Barta's bound for the Heisenberg model on an 11-site fragment of the body-centred cubic lattice

For 11 spins 1/2, H = Σ Sᵢ·Sⱼ over 17 bonds: 1–2, 1–4, 2–5, 2–6, 2–7, 3–7, 4–6, 4–7, 4–8, 5–9, 6–9, 6–10, 7–9, 7–10, 8–10, 9–11, 10–11. Bound the lowest energy E with total Sᶻ = 1/2, and the step from E to the lowest energy with Sᶻ = 3/2.

Bounds are rounded outwards (lower ones down, upper ones up) unless marked “about”. Errors and the step's range come from the printed bounds.

Rotating the sublattice {2,3,4,9,10} by π about z (Marshall) makes every exchange element −1/2, so E ≥ min Hψ/ψ for any ψ > 0 on the 462 configurations with 5 spins down. By Lieb–Mattis the ground state has spin (6 − 5)/2 = 1/2, so E is its energy. If a counts antiparallel bonds, ψ = 1 has Hψ/ψ = 4.25 − a. As a is at most 17 and averages 17×2×5×6/(11×10) = 102/11, −12.75 ≤ E ≤ −5.022.

Take ψ = tᵃ with t = 1.26. Exchanging an antiparallel bond's spins adds −½t^(the change in a) to the diagonal energy. The worst configuration at each a:
a | configurations | down spins of the worst | Hψ/ψ
17 | 1 | {2,3,4,9,10} | −4.25 − ½(9t⁻⁴ + 4t⁻⁶ + 4t⁻⁷) ≥ −6.932
15 | 4 | {1,5,6,7,8} | −3.25 − ½(2t⁻² + 7t⁻⁴ + 2t⁻⁵ + 2t⁻⁶ + 2t⁻⁷) ≥ −6.032
14 | 4 | {1,2,4,9,10} | −2.75 − ½(2t⁻² + 2t⁻³ + 6t⁻⁴ + 2t⁻⁵ + 2t⁻⁶) ≥ −5.635
13 | 14 | {2,4,7,9,10} | −2.25 − ½(t⁴ + 8t⁻² + 4t⁻⁴) ≥ −6.824
12 | 12 | {1,4,5,9,10} | −1.75 − ½(2t² + 2t⁻¹ + 4t⁻² + t⁻³ + 3t⁻⁴) ≥ −6.237
11 | 76 | {2,4,7,8,9} | −1.25 − ½(t³ + 2t² + 3 + 5t⁻²) ≥ −6.913
10 | 68 | {2,3,4,7,9} | −0.75 − ½(t⁷ + 2 + 7t⁻²) ≥ −6.476
9 | 121 | {2,4,6,7,9} | −0.25 − ½(t⁴ + t³ + 3t² + 4) ≥ −6.892
8 | 106 | {3,4,6,7,9} | 0.25 − ½(2t³ + 6t²) ≥ −6.514
7 | 36 | {1,2,3,5,8} | 0.75 − ½(2t⁴ + t³ + 3t² + 1) ≥ −5.653
6 | 20 | {1,2,3,4,7} | 1.25 − ½(2t⁵ + 4t²) ≥ −5.101
So E ≥ −6.932. Raising t worsens the row a = 11, and lowering it a = 17. Numerically, those values of a hold 23% and 24% of the true state's weight.

For comparison, H is the sum of the stars of 1 and 4 bonds around {2,3,4,9,10}, with the minima −(1 + 2)/4 and −(4 + 2)/4, so E ≥ −0.75 − 4×1.5 = −6.75.

The eigenvector certifies −6.18659 ≤ E ≤ −6.18658. Barta's and Rayleigh's bounds, each optimized, with parameters counted after symmetry and errors relative to that upper end:
  tᵃ (1 parameter): −6.917 (12%) and −5.980 (3.3%)
  a factor per bond and site (8 parameters): −6.649 (7.5%) and −6.111 (1.2%)
  + pairs at distance 2 (14 parameters): −6.427 (3.9%) and −6.151 (0.58%)
  + all pairs (14 parameters): −6.427 (3.9%) and −6.151 (0.58%)
Rayleigh's best t is about 1.302, and at its unrounded value Barta's bound is about −7.3.

With 4 spins down, such functions give [−5.951, −5.703]. So by them alone the step lies between −5.951 + 6.151 = 0.2 and −5.703 + 6.427 = 0.724. That sector's eigenvector certifies [−5.73511, −5.73510], and the two eigenvectors narrow the difference to [0.45147, 0.45149].